Order of two Bloch levels at k = (0, 1, 0) in a face-centred orthorhombic lattice with space group Fmmm

A particle in the infinite continuum has H = −∇² + V, with

V = 6 C₁
C₁ = cos x cos y cos z

The coordinates are the phases bᵢ·r of the conventional cell's reciprocal basis, so ∇² = ∂x² + 1.5∂y² + 2∂z², with energies in units of ħ²b₁²/2m. Reciprocal vectors G = (h, j, l) have integer entries that are all even or all odd, and |G|² = h² + 1.5j² + 2l².

At Bloch vector k = (0, 1, 0), sector A is even under (x, y, z) → (−x, y, z) and (x, y, −z), and odd under (x, −y, z). Sector B is even under (−x, y, z), (x, −y, z) and (−x, y, −z). Bound their lowest levels, E_A and E_B, and Δ = E_B − E_A.

Bounds are rounded outwards (lower ones down, upper ones up). Percentages and bounds on Δ come from the printed numbers.

Term by term, V ≥ v = −(6×1) = −6.

Sector A has symmetrized waves of kinetic energy 1.5, 5.5, 9, …, of which nine are needed.

function | kinetic energy t | mean square
f₁ = sin y | 1.5 | 1/2
f₂ = cos 2x sin y | 5.5 | 1/4
f₃ = cos x sin 2y cos z | 9 | 1/8
f₄ = sin y cos 2z | 9.5 | 1/4
f₅ = cos 2x sin y cos 2z | 13.5 | 1/8
f₆ = sin 3y | 13.5 | 1/2
f₇ = cos 2x sin 3y | 17.5 | 1/4
f₈ = sin 3y cos 2z | 21.5 | 1/4
f₉ = cos 2x sin 3y cos 2z | 25.5 | 1/8

C₁f₁ = (1/2) f₃
Vf₁ = 3 f₃
C₁f₃ = (1/8) f₁ + (1/8) f₂ + (1/8) f₄ + (1/8) f₅ + (1/8) f₆ + (1/8) f₇ + (1/8) f₈ + (1/8) f₉
Vf₃ = 0.75 f₁ + 0.75 f₂ + 0.75 f₄ + 0.75 f₅ + 0.75 f₆ + 0.75 f₇ + 0.75 f₈ + 0.75 f₉

So f₁ has energy θ = 1.5, and squared couplings (after normalization) w₃ = 3²/4 = 2.25. Orthogonal to f₁ and f₃, H ≥ t + v ≥ 5.5 − 6 = −0.5. So E = −0.65 is a lower bound if the Schur complement of H − E on f₁ and f₃ is nonnegative. Each other function lowers that by at most the product of its couplings over t + v − E, which leaves 1/2 × [[a, b], [b, c]], with
a = 2.15
c = 2.4125 − 0.28125/0.15 − 0.28125/4.15 − 0.703125/8.15 − 0.28125/12.15 − 0.28125/16.15 − 0.140625/20.15 ≥ 0.335
b = 0.75
As a > 0 and ac ≥ b², E_A ≥ −0.65. From above, f₁ + u f₃ has energy (1.5 + 1.5 u + 2.25 u²)/(1 + 0.25 u²), and u = −0.39 gives E_A ≤ 1.22.

Sector B starts at t = 1.5, 3, 5.5, …, of which six are needed.

function | t | mean square
g₁ = cos y | 1.5 | 1/2
g₂ = cos x cos z | 3 | 1/4
g₃ = cos 2x cos y | 5.5 | 1/4
g₄ = cos x cos 2y cos z | 9 | 1/8
g₅ = cos y cos 2z | 9.5 | 1/4
g₆ = cos 2x cos y cos 2z | 13.5 | 1/8

C₁g₁ = (1/2) g₂ + (1/2) g₄
Vg₁ = 3 g₂ + 3 g₄
C₁g₂ = (1/4) g₁ + (1/4) g₃ + (1/4) g₅ + (1/4) g₆
Vg₂ = 1.5 g₁ + 1.5 g₃ + 1.5 g₅ + 1.5 g₆

Here θ = 1.5, and w₂ = 3²/2 = 4.5 and w₄ = 3²/4 = 2.25. Keeping g₁ and g₂, with E = −1.54 below 5.5 − 6:
a = 3.04 − 2.25/4.54 ≥ 2.544
c = 2.27 − 1.125/1.04 − 1.125/5.04 − 0.5625/9.04 ≥ 0.902
b = 1.5
As a > 0 and ac ≥ b², E_B ≥ −1.54. From above, g₁ + u g₂ has energy (1.5 + 3 u + 1.5 u²)/(1 + 0.5 u²), and u = −1 gives E_B ≤ 0.00.

So far −2.76 ≤ Δ ≤ 0.65, which leaves the order open. Now let P project on a sector's n functions of least kinetic energy, listed above or not. Ritz's upper bound ignores the rest. Schur's lower bound keeps the couplings to them, but lowers V to −6 among them. Aronszajn's lowers W = V + 6 ≥ 0 to WP(PWP)⁻¹PW, and also bounds the second level, which Temple's inequality needs.

sector | n | Ritz (upper) | Schur | Aronszajn | Temple | (upper − best lower)/splitting | time
A | 1 | 1.50 | −0.51 | −0.51 | no bound | 119% | 4 ms
A | 3 | 1.202 | 1.150 | 1.160 | 1.089 | 2.5% | 4 ms
A | 7 | 1.1868 | 1.1769 | 1.1775 | 1.1552 | 0.55% | 4 ms
A | 17 | 1.179984 | 1.179957 | 1.179958 | 1.179779 | 0.0015% | 4 ms
B | 1 | 1.50 | −3.89 | −3.21 | no bound | 278% | 4 ms
B | 3 | −0.14 | −0.88 | −0.75 | −1.36 | 36% | 4 ms
B | 8 | −0.500 | −0.517 | −0.515 | −0.555 | 0.89% | 4 ms
B | 19 | −0.51207 | −0.51223 | −0.51223 | −0.51318 | 0.0095% | 4 ms
B | 43 | −0.51220344 | −0.51220355 | −0.51220354 | −0.51220479 | 5.9×10⁻⁶% | 7 ms

Hence −1.69218754 ≤ Δ ≤ −1.69216144, and B is lower. Among all the levels at this k (uncertified), E_A is band 2 and E_B is band 1.

First-order perturbation theory gives Δ = 0, missing the splitting. Second order gives 1.5 − 2.25/7.5 ≈ 1.200 for A, which is provably too high, by about 1.2% of |Δ|. For B it gives 1.5 − 4.5/1.5 − 2.25/7.5 ≈ −1.800, which is provably too low, by about 76% of |Δ|.

Against E_A ≈ 1.17996 (from a more precise calculation), at n = 7 the Ritz value, 1.18675, is 0.00679 too high and the Schur bound, 1.17693, is 0.00303 too low. The omitted part of the state has mean kinetic energy 20 and mean potential −0.8 (uncertified), where the bound assumes −6. Giving every omitted function the least of their kinetic energies, 17.5, makes the Schur bound 1.17431, which multiplies its error by 1.9.